Second-order bounds on the Al–Cl π bond order in HAlCl⁺

HAlCl⁺ is linear, in the order H–Al–Cl along z. It has Al–H = 1.55 Å and Al–Cl = 2.02 Å. Ĥ is the Coulomb Hamiltonian of 10 electrons (20 more are frozen) in 9 orbitals: 7σ² 8σ² 9σ² 3π⁴ of Hartree–Fock (RHF) in cc-pVDZ, and the 4 virtual combinations closest to the STO-3G space. Its rounded integrals define a finite-basis problem, not the continuum one. Energies are in Eh, with totals counted from E(RHF) = −701.773 Eh. The Fock levels are 7σ −1.324 (91% on Cl), 8σ −0.817 (43% on Cl), 9σ −0.741, 3π −0.703 (95% on Cl), 4π −0.081 (95% on Al), 10σ −0.070 (58% on Al) and 11σ 0.362 (64% on Al). Percentages are uncertified weights of orbitals on atoms and, below, of vectors in excitations i → a of the RHF determinant (only the largest are listed).

ψ is the lowest of 1436 ¹A₁ states (in C₂v), and A is the Al–Cl π bond order, ½(u†v + v†u) summed over spin, for their atomic p_x orbitals u and v. Operators are projected on these states. Atomic orbitals are the valence STO-3G functions, projected on the active orbitals and Löwdin-orthogonalized. Enclose ⟨A⟩ in ψ with a width quadratic in the error of the trial states φ: configuration interaction with at most a given number of unpaired electrons, the seniority. A sharp floor under the second level may be used. Bounds are rounded outwards. Widths are taken from the printed bounds; other table entries, intermediate steps and diagnostics use unrounded values.

As exceptions, shares of the width and ratios quoted in the text come from the printed numbers. The bound s on the sine of φ's angle to ψ is rounded up.

The one-electron matrix of A has the rounded eigenvalues −0.5, 0 (×7), 0.5. Filling the unrounded ones from either end with 5 pairs gives A₋ = −1 ≤ A ≤ A₊ = 1. The second ¹A₁ level (89% 3π → 4π), rounded down, is β = 0.289. A verified Cholesky factorization of Ĥ − β plus a rank-one term proves that only ψ lies below it (this step needs the whole matrix, and is not timed below). Let E and a be the means in φ, r = (Ĥ − E)φ, σ = ‖r‖ and f = (A − a)φ. By Temple and Eckart, the sine of φ's angle to ψ is at most s = σ/√(σ² + (β − E)²).

For x ⊥ φ, subtracting [Ĥ, |x⟩⟨φ| − |φ⟩⟨x|] from A leaves ⟨A⟩ unchanged since ψ is an eigenstate (the hypervirial theorem). In φ, the mean becomes a′ = a − 2⟨r, x⟩ and the spread ρ = ‖f − Kx‖, where K is Ĥ − E projected off φ. Splitting ψ along and across φ then puts ⟨A⟩ between a′ ∓ 2sρ + s²(A∓ − a′ ∓ 2σ‖x‖), and solving Kx ≈ f removes the term linear in s.

Seniority 4 has E = −0.0368 and σ = 0.02674, so s = 0.02674/√(0.02674² + 0.3258²) ≈ 0.0818. It has a = 0.4853, ‖f‖ = 0.6055 and ⟨r, f⟩ = 0.000955. On f, K has mean 0.46390 and root mean square 0.54586, so the best multiple is x = (0.46390/0.54586²) f = 1.56 f, with ρ = 0.6055×√(1 − (0.46390/0.54586)²) ≈ 0.319. With x minimizing ρ among m vectors f, Kf, …:
m | ms | ρ | ‖x‖ | a′ | 2sρ | lower | upper
0 | – | 0.605 | 0 | 0.4853 | 0.0990 | 0.37 | 0.59
1 | 10 | 0.319 | 0.943 | 0.4824 | 0.0522 | 0.41 | 0.54
2 | 20 | 0.183 | 1.36 | 0.4815 | 0.0299 | 0.441 | 0.516
4 | 35 | 0.0780 | 1.57 | 0.4823 | 0.0128 | 0.459 | 0.500
8 | 54 | 0.0190 | 1.63 | 0.4829 | 0.00310 | 0.469 | 0.491
16 | 83 | 0.00116 | 1.64 | 0.4829 | 0.000189 | 0.472 | 0.488
32 | 140 | 1.98×10⁻⁶ | 1.64 | 0.4829 | 3.24×10⁻⁷ | 0.472 | 0.487

At m = 16 the bounds are 0.4829 − 0.000189 − 0.00669×(1.483 + 0.088) and 0.4829 + 0.000189 + 0.00669×(0.517 + 0.088). The two terms in ρ are then 2.4% of the width, against 90% at m = 0. The last x is 93% 3π → 4π, and its largest contributions to a′ − a are −0.00080 (8σ 3π² → 4π² 10σ), −0.00071 (8σ 9σ 3π → 4π 10σ 11σ) and −0.00062 (9σ 3π² → 4π² 10σ).

Diagonalization gives 0.4828, from which these errors are counted. Each row uses the first m within 15% of its best width (before clipping to A's range), and the last column divides its width by 0.0306, the distance from RHF's 0.4522 to the uncertified true 0.4828 (A₋ or A₊ marks a bound no better than that):
φ | dimension | σ | s | error of a | of the last a′ | width at m = 0 | m used | lower | upper | relative width
RHF | 1 | 0.207 | 0.583 | −0.031 | 0.017 | 1.8 | 8 | −0.4 | A₊ | 46
seniority 0 | 126 | 0.178 | 0.508 | −0.031 | 0.012 | 1.6 | 8 | −0.09 | 0.83 | 30
seniority 2 | 546 | 0.163 | 0.470 | −0.028 | 0.0095 | 1.5 | 8 | 0.01 | 0.76 | 25
seniority 4 | 1066 | 0.0267 | 0.0818 | 0.0025 | 0.00011 | 0.22 | 16 | 0.472 | 0.488 | 0.52
seniority 6 | 1366 | 0.00855 | 0.0263 | −0.00020 | 6.9×10⁻⁶ | 0.066 | 16 | 0.4817 | 0.4833 | 0.052

From seniority 0 to seniority 6, s falls 19-fold, the plain width 24-fold and the corrected one 580-fold. The RHF value, 0.45221, is first excluded by seniority 4, and seniority 6 proves that correlation in this space raises ⟨A⟩ by 0.0294 to 0.0311. Of the uncertified shift, 0.0306, changes of occupation (chiefly 8σ −0.023, 9σ −0.031, 3π −0.017, 4π +0.021 and 10σ +0.037) supply −0.0043. The other 0.0349 is off-diagonal, A_pq times the density matrix, with its largest term from 3π–4π (2×0.446×0.0392 ≈ 0.035).

Changing Al–Cl from 2.02 Å, with new orbitals, seniority 6 gives:
Al–Cl | RHF | range | s | m | ρ | a′ | lower | upper
1.80 Å | 0.538 | [−1, 1] | 0.024 | 16 | 0.00065 | 0.5616 | 0.5606 | 0.5619
2.40 Å | 0.309 | [−1, 1] | 0.015 | 32 | 9.6×10⁻⁶ | 0.34571 | 0.34541 | 0.34585
2.70 Å | 0.21 | [−1, 1] | 0.0073 | 32 | 4.2×10⁻⁵ | 0.23991 | 0.23984 | 0.23996
3.20 Å | 0.094 | [−1, 1] | 0.0015 | 32 | 6.4×10⁻⁵ | 0.1025500 | 0.1025473 | 0.1025522

So ⟨A⟩ falls at each step from 1.80 Å to 3.20 Å.